Sums of squares for the gap of a qutrit chain with a matrix-product ground state

On an infinite chain with the states |0⟩, |1⟩, |2⟩, Ω has amplitudes ⋯A(s₁)A(s₂)⋯, where
A(0) = [[0,2,0], [0,0,1], [0,0,0]]
A(1) = [[0,0,0], [2,0,0], [0,1,0]]
A(2) = [[1,0,0], [0,−2,0], [0,0,−2]]
In H = Σhᵢ, each h = P₁ + 2P₂ + P₃ + P₄ + 2P₅ + 2P₆ + P₇ acts on 3 adjacent sites. The P's project on the spans of these vectors:
P₁: |000⟩
P₂: |111⟩
P₃: |001⟩ + |100⟩ − |220⟩; |001⟩ − |022⟩ + |100⟩ − |202⟩ + |220⟩; 2|001⟩ − |100⟩ + |202⟩; 4|010⟩ − 3|022⟩ + 2|202⟩
P₄: |002⟩ − |020⟩; |002⟩ + 2|200⟩
P₅: |011⟩ + |110⟩ − |122⟩; |011⟩ + |110⟩ + |122⟩ − |212⟩ − |221⟩; 2|011⟩ − |110⟩ + |212⟩; 4|101⟩ + 2|212⟩ − 3|221⟩
P₆: |012⟩ − |201⟩; |102⟩ − |210⟩; 2|012⟩ + 2|021⟩ − |102⟩ + |120⟩ + 2|201⟩; 2|012⟩ + 3|021⟩ − 13|102⟩ − 23|120⟩ + |201⟩ − 12|210⟩ + 12|222⟩
P₇: |121⟩ − |211⟩; 2|112⟩ + |121⟩
Bound the bulk gap Δ.

All bounds are rounded outwards (lower ones down, upper ones up). The percentage width comes from the printed bounds, as does the percentage after “at least”, which is rounded down.

The entries of A(s₁)A(s₂)A(s₃) give the 3-site states that occur in Ω:
(1,1): 4|012⟩ − 8|021⟩ + 4|201⟩ + |222⟩
(1,2): 2|001⟩ + 8|010⟩ + 8|022⟩ − 4|202⟩ + 2|220⟩
(1,3): −4|002⟩ − 4|020⟩ + 2|200⟩
(2,1): 2|011⟩ + 8|101⟩ + 2|122⟩ − 4|212⟩ + 8|221⟩
(2,2): −2|012⟩ − 2|021⟩ − 8|102⟩ + 4|120⟩ − 2|201⟩ − 8|210⟩ − 8|222⟩
(2,3): |010⟩ + 4|022⟩ + 4|100⟩ + 4|202⟩ + 4|220⟩
(3,1): 2|112⟩ − 4|121⟩ − 4|211⟩
(3,2): |101⟩ + 4|110⟩ + 4|122⟩ + 4|212⟩ + 4|221⟩
(3,3): −2|102⟩ − 2|120⟩ − 2|210⟩ − 8|222⟩
They span 9 of 27 dimensions. Products of length 2 span all 3×3 matrices and 3 sites have exactly 9 zero-energy states. So on any longer stretch those differ only by their end indices, and Ω is the infinite chain's only one.

The transfer map E(X) = ΣA(s)XA(s)ᵀ is [[1,4,0], [4,4,1], [0,1,4]] on X₁₁,X₂₂,X₃₃, [[−2,2], [2,4]] on X₁₂,X₂₃ (likewise transposed) and −2 on X₁₃ (likewise transposed). From (x + 2)²(x − 7)(x² − 2x − 7)(x² − 2x − 12)² = 0 its top eigenvalue is λ = 7, with left eigenvector L = diag(2, 3, 1) and right R = diag(2, 3, 1). The next in modulus is 4.61, so the correlation length is 2.39.

One site has density matrix [[27,0,0], [0,27,0], [0,0,44]]/98. A single mode Σₓe^(ikx)(Oₓ − ⟨O⟩)Ω is orthogonal to Ω, so Δ is at most its energy f/S, where f and S are the Fourier sums over all x of ⟨O₀†HOₓ⟩ and of the connected Cₓ = ⟨O₀†Oₓ⟩. Cₓ and S come from unrounded values. Leaving out each O that repeats a bound:
O | ⟨O⟩ | C₀, C₁, C₂ | f | k | S | Δ ≤
|0⟩⟨0| | 27/98 | 0.200, −617/9604, 109/9604 | 0.596 − 0.360 cos k − 0.0354 cos 2k | π | 874/2401 | 2.53
|0⟩⟨1| | 0 | 27/98, 18/343, −36/2401 | 0.634 + 0.293 cos k − 0.0645 cos 2k | 2π/3 | 45/182 | 2.11
|0⟩⟨2| | 0 | 22/49, −18/343, 136/2401 | 0.853 − 0.114 cos k − 0.0262 cos 2k | 0 | 26/49 | 1.35
|1⟩⟨0| | 0 | 27/98, 18/343, −36/2401 | 0.915 + 0.405 cos k − 0.0913 cos 2k | 2π/3 | 45/182 | 3.07
|1⟩⟨1| | 27/98 | 0.200, −617/9604, 109/9604 | 0.635 − 0.401 cos k − 0.0334 cos 2k | 0 | 27/343 | 2.55
|1⟩⟨2| | 0 | 22/49, −18/343, 136/2401 | 1.228 − 0.2485 cos k − 0.1374 cos 2k | 0 | 26/49 | 1.59
|2⟩⟨0| | 0 | 27/98, −18/343, 136/2401 | 0.785 − 0.378 cos k + 0.0408 cos 2k | 0 | 5/14 | 1.26
|2⟩⟨1| | 0 | 27/98, −18/343, 136/2401 | 0.563 − 0.190 cos k − 0.00924 cos 2k | 0 | 5/14 | 1.02
Optimizing a plane wave of one tensor B that replaces the A's on 1, 2, 3, 4 sites (18, 54, 162, 486 parameters, 2 s) gives Δ ≤ 0.344, 0.339, 0.328, 0.327 at k = 0.

Lower bounds. Let εₘ be the least nonzero level of m consecutive terms with open ends. Terms more than 2 apart commute, so their products are ≥ 0, and ‖h‖ ≤ 2. Squaring the block and adding its translates, as Knabe did, then gives Δ ≥ (mεₘ − 2² × 2)/(m − 2), which no length below makes positive. More flexibly, a semidefinite program makes Σᵢⱼhᵢhⱼ/(m − |i − j|) − γΣhᵢ/m + Y⊗1 − 1⊗Y ≥ 0 on the block, where Y acts on the excited states of m − 1 terms, within each class of strings that they connect. Over all translates Y cancels and only distant products are missing, so H² ≥ γH and Δ ≥ γ.
m | largest matrix | εₘ ≥ | unknowns in Y | γ | seconds
3 | 51 | 0.4991 | 458 | 0.0682 | 0.3
4 | 141 | 0.4329 | 4210 | 0.218 | 17
5 | 393 | 0.4023 | – | not run | 0.3

What mattered at m = 3. Each version of that inequality is limited by a worst block state (uncertified), whose products at distance 0, 1, … add up to about the best γ, in units of its energy. With Y = 0 it has 33, 21, 46% of its energy on successive terms, whereas Y forces equal shares.
version | % of its energy in the leading parts of h | products by distance | γ
Y = 0 | P₅: 61, P₆: 29, P₃: 9, P₇: 1, the rest: <1 | 1.902, −0.657, −2.200 | none
full | P₅: 38, P₆: 35, P₃: 22, P₄: 3, the rest: 2 | 1.7325, −0.3891, −1.2751 | 0.0682
The best trial state puts 1, ≈0, 29, 8, 20, 42, <1% of its energy in P₁, P₂, P₃, P₄, P₅, P₆, P₇.

So 0.218 ≤ Δ ≤ 0.327, a width of 33% of the upper bound. The level ε₅ exceeds Δ by at least 23%. A ring of 9 sites has gap 0.337 (uncertified), but these bounds are for the infinite chain.